Second-order bounds on the S1–C2 spin correlation in 2-borylthiophene

2-Borylthiophene, C₄H₅BS, is the planar ring S–C(BH₂)–CH–CH–CH, numbered 1 to 5 in that order, with B6 on C2. The ring atoms lie on a circle in the yz plane, with z pointing from its centre to S1 and numbers increasing from +z towards +y, and outside bonds are radial (120° angles within substituents). It has S1–C2 = 1.74, C2–C3 = 1.41, C3–C4 = 1.41, C4–C5 = 1.39, C5–S1 = 1.71, C2–B6 = 1.52, B–H = 1.19 and C–H = 1.09 Å. Ĥ is the Coulomb Hamiltonian of 6 π electrons (44 more are frozen) in 6 orbitals: π₁² π₂² π₃² of Hartree–Fock (RHF) in cc-pVDZ, and the 3 virtual π combinations closest to the STO-3G space. Its rounded integrals define a finite-basis problem, not the continuum one. Energies are in Eh, with totals counted from E(RHF) = −576.578 Eh. The Fock levels are π₁ −0.526 (31% on S1), π₂ −0.348 (53% on S1), π₃ −0.338 (38% on C2), π₄ 0.134 (40% on B6), π₅ 0.287 (31% on B6) and π₆ 0.378 (30% on C3). Percentages are uncertified weights of orbitals on atoms and, below, of vectors in excitations i → a of the RHF determinant (only the largest are listed).

ψ is the lowest of 175 ¹A′ states (in Cs), and A is the S1–C2 spin correlation, the scalar product of the π spins on the two atoms. Operators are projected on these states. Atomic orbitals are the valence STO-3G functions, projected on the active orbitals and Löwdin-orthogonalized. Enclose ⟨A⟩ in ψ with a width quadratic in the error of the trial states φ: configuration interaction truncated by excitation rank. A sharp floor under the second level may be used. Bounds are rounded outwards. Widths are taken from the printed bounds; other table entries, intermediate steps and diagnostics use unrounded values.

As exceptions, shares of the width and ratios quoted in the text come from the printed numbers. The bound s on the sine of φ's angle to ψ is rounded up.

On the ¹A′ states, verified factorizations give A₋ = −0.75 ≤ A ≤ A₊ = 0.25. The second ¹A′ level (53% π₂ → π₄), rounded down, is β = 0.203. A verified Cholesky factorization of Ĥ − β plus a rank-one term proves that only ψ lies below it (this step needs the whole matrix, and is not timed below). Let E and a be the means in φ, r = (Ĥ − E)φ, σ = ‖r‖ and f = (A − a)φ. By Temple and Eckart, the sine of φ's angle to ψ is at most s = σ/√(σ² + (β − E)²).

For x ⊥ φ, subtracting [Ĥ, |x⟩⟨φ| − |φ⟩⟨x|] from A leaves ⟨A⟩ unchanged since ψ is an eigenstate (the hypervirial theorem). In φ, the mean becomes a′ = a − 2⟨r, x⟩ and the spread ρ = ‖f − Kx‖, where K is Ĥ − E projected off φ. Splitting ψ along and across φ then puts ⟨A⟩ between a′ ∓ 2sρ + s²(A∓ − a′ ∓ 2σ‖x‖), and solving Kx ≈ f removes the term linear in s.

CISDTQ has E = −0.0452 and σ = 0.002438, so s = 0.002438/√(0.002438² + 0.2482²) ≈ 0.00983. It has a = −0.0632198, ‖f‖ = 0.2369 and ⟨r, f⟩ = 2.87×10⁻⁶. On f, K has mean 0.60411 and root mean square 0.64784, so the best multiple is x = (0.60411/0.64784²) f = 1.44 f, with ρ = 0.2369×√(1 − (0.60411/0.64784)²) ≈ 0.0856. With x minimizing ρ among m vectors f, Kf, …:
m | ms | ρ | ‖x‖ | a′ | 2sρ | lower | upper
0 | – | 0.237 | 0 | −0.0632198 | 0.00465 | −0.0680 | −0.0585
1 | 0.2 | 0.0856 | 0.341 | −0.0632281 | 0.00168 | −0.0650 | −0.0615
2 | 0.6 | 0.0350 | 0.435 | −0.0632296 | 0.000688 | −0.0640 | −0.0625
4 | 1 | 0.0103 | 0.470 | −0.0632283 | 0.000202 | −0.06350 | −0.06299
8 | 2 | 0.00122 | 0.478 | −0.0632283 | 2.39×10⁻⁵ | −0.06332 | −0.06317
16 | 2 | 1.11×10⁻⁵ | 0.478 | −0.0632282 | 2.18×10⁻⁷ | −0.063295 | −0.063197

At m = 16 the bounds are −0.0632282 − 2.18×10⁻⁷ − 9.64×10⁻⁵×(0.687 + 0.0023) and −0.0632282 + 2.18×10⁻⁷ + 9.64×10⁻⁵×(0.313 + 0.0023). The two terms in ρ are then 0.44% of the width, against 98% at m = 0. The last x is 17% π₂ → π₆, 13% π₂ → π₄ and 10% π₂ → π₅, and its largest contributions to a′ − a are −4.1×10⁻⁶ (π₁² π₂ π₃² → π₄² π₅² π₆), −2.9×10⁻⁶ (π₁² π₂ π₃² → π₄² π₅ π₆²) and 1.6×10⁻⁶ (π₁² π₂ π₃² → π₄ π₅² π₆²).

Diagonalization gives −0.063228, from which these errors are counted. Each row uses the first m within 15% of its best width, and the last column divides its width by 0.00446, the distance from RHF's −0.05877 to the uncertified true −0.06323 (A₋ or A₊ marks a bound no better than that):
φ | dimension | σ | s | error of a | of the last a′ | width at m = 0 | m used | lower | upper | relative width
RHF | 1 | 0.186 | 0.677 | 0.0045 | −0.0020 | 0.95 | 4 | −0.49 | 0.19 | 150
CISD | 55 | 0.0447 | 0.179 | −5.8×10⁻⁵ | −2.4×10⁻⁵ | 0.21 | 8 | −0.088 | −0.051 | 8.3
CISDT | 120 | 0.0410 | 0.164 | −0.00018 | −2.2×10⁻⁵ | 0.19 | 8 | −0.084 | −0.053 | 7.0
CISDTQ | 165 | 0.00244 | 0.00983 | 8.5×10⁻⁶ | 1.2×10⁻⁷ | 0.0095 | 16 | −0.063295 | −0.063197 | 0.022
CISDTQ5 | 174 | 0.00109 | 0.00439 | 9.3×10⁻⁷ | <10⁻⁸ | 0.0043 | 16 | −0.063242 | −0.063222 | 0.0045

From CISD to CISDTQ5, s falls 41-fold, the plain width 49-fold and the corrected one 1800-fold. The RHF value, −0.0587717, is first excluded by CISDTQ, and CISDTQ5 proves that correlation in this space lowers ⟨A⟩ by 0.004450 to 0.004471. ⟨A⟩ is negative, as CISD is the first to prove.